A one-dimensional cluster A₂BC with contact forces

The real line holds two bosons A of mass 9, one particle B of mass 2 and a fixed centre C. H = Σpᵢ²/2mᵢ + Σgᵢⱼδ(xᵢ − xⱼ) over six pairs (ħ = 1), where g(AA) = −1, g(AB) = −1, g(AC) = −2 and g(BC) = 1. Is A₂BC stable, and where is the bottom E of its spectrum?

Decimal bounds, including those on the margin of stability, are rounded outwards (lower ones down, upper ones up). Percentages come from the printed bounds.

A pair of reduced mass μ has the cusp exp(−κ|x|), with κ = −μg: κ(AA) = 1 × 9/2 = 9/2, κ(AB) = 1 × 18/11 = 18/11, κ(AC) = 2 × 9 = 18 and κ(BC) = −1 × 2 = −2. So A₂ is bound at −½ × 9/2 × 1 = −9/4, AB is bound at −½ × 18/11 × 1 = −9/11 and AC is bound at −½ × 18 × 2 = −18.

Share each particle's kinetic energy equally among its attractive pairs (three for A, two for B), which then have reduced masses μ(AA) = 27/2, μ(AB) = 108/31 and μ(AC) = 27. Dropping the BC repulsion leaves E ≥ −Σμg²/2 = −14661/124 ≥ −118.2339.

Barta: E is at least the least Hψ/ψ of any positive ψ. The product ψ of the six cusps cancels every δ, and decays in each gap at the rate a = Σκ of the pairs spanning it. With vᵢ = −∂ᵢ ln ψ/mᵢ, the six orderings up to reflection have
ordering | a | v | Hψ/ψ = −Σ½mv² | probability
AABC | 531/22, 432/11, 34 | −59/22, −37/22, 29/11, 0 | −31329/968 − 12321/968 − 841/121 = −25189/484 | 0.0088
AACB | 531/22, 432/11, 14/11 | −59/22, −37/22, 0, 7/11 | −31329/968 − 12321/968 − 49/121 = −22021/484 | 0.2364
ABAC | 531/22, 487/22, 34 | −59/22, 1, −29/22, 0 | −31329/968 − 1 − 7569/968 = −19933/484 | 0.0157
ABCA | 531/22, 487/22, 531/22 | −59/22, 1, 0, 59/22 | −31329/968 − 1 − 31329/968 = −31813/484 | 0.0221
ACAB | 531/22, 487/22, 14/11 | −59/22, 0, 51/22, 7/11 | −31329/968 − 23409/968 − 49/121 = −27565/484 | 0.4193
BAAC | 14/11, 487/22, 34 | −7/11, −51/22, −29/22, 0 | −49/121 − 23409/968 − 7569/968 = −15685/484 | 0.2977
The least value, in ABCA, proves E ≥ −31813/484 ≥ −65.7294. The probabilities go as 1/Πa, and averaging with their unrounded values gives E ≤ −46.8417.

The v need not be a gradient. Squaring ∂ᵢ + mᵢvᵢ proves E ≥ −max Σ½mv² whenever the separation speeds of two neighbours, before and after their exchange, add up to at least −2g: 2 for AA, 2 for AB, 4 for AC and −2 for BC. The centre C keeps v = 0. The optimum rounds to this, with v reversed and negated in mirror images.
ordering | v | Σ½mv²
AABC | −2.54, −1.54, 2.88, 0 | 47.9988
AACB | −2.73, −1.73, 0, 0.88 | 47.7805
ABAC | −2.74, 0.69, −1.73, 0 | 47.72835
ABCA | −2.29, 1, 0, 2.27 | 47.7865
ACAB | −2.29, 0, 2.27, 0.98 | 47.7469
BAAC | −1.28, −2.71, −1.71, 0 | 47.8453
In ACAB, for instance, AC has 2.29 + 1.71 = 4 with CAAB, CA has 2.27 + 1.73 = 4 with AACB and AB has −1.29 + 3.29 = 2 with ACBA. Hence E ≥ −47.9988.

For an upper bound, let the rate in a gap depend freely on the two groups that it separates: a = 22.8 for A–ABC, 1.8 for B–A₂C, 37.5 for C–A₂B, 39.2 for A₂–BC and 22.8 for AB–AC.
ordering | probability | v | Σ½mv² | contacts Σga
AABC | 0.0119 | −38/15, −82/45, 0.85, 0 | 44.54 | −22.8 − 39.2 + 37.5 = −24.5
AACB | 0.2481 | −38/15, −82/45, 0, 0.9 | 44.63 | −22.8 − 78.4 + 1.8 = −99.4
ABAC | 0.0205 | −38/15, 0, −49/30, 0 | 40.89 | −22.8 − 22.8 − 75 = −120.6
ABCA | 0.0337 | −38/15, 0, 0, 38/15 | 57.76 | −22.8 + 22.8 − 45.6 = −45.6
ACAB | 0.4265 | −38/15, 0, 7/3, 0.9 | 54.19 | −45.6 − 45.6 − 1.8 = −93
BAAC | 0.2593 | −0.9, −7/3, −49/30, 0 | 37.32 | −1.8 − 22.8 − 75 = −99.6
The unrounded entries give E ≤ −47.2769, and sums of 3, 8 and 24 such functions, with identical particles told apart and then symmetrized, give −47.3537, −47.4713 and −47.5164 (0.85 s).

Against E ≤ −47.5164, relative gaps are 149% for shared kinetic energy, 38% for Barta and 0.56% for the unrounded v, whose bound is −47.7818 (10 ms). Dropping the BC repulsion lowers that to −50.204. Uncertified, the optimum's multipliers (and the trial state) give probability 0.450 (0.437) to ACAB, 0.251 (0.255) to AACB and 0.219 (0.239) to BAAC, the trial state's three likeliest orderings, while ⟨δ⟩ is 12.40 (12.10) for AA, 1.97 (1.82) for AB, 20.23 (20.23) for AC and 1.69 (1.67) for BC.

The same bound on the fragments gives thresholds of at least −46.6945 for B + A₂C, −207/11 for AB + AC, at least −18.0179 for A + ABC, at least −5.0170 for C + A₂B and −9/4 for A₂ + BC. So A₂BC is stable, by at least 0.8219, or about 1.7% of |E|.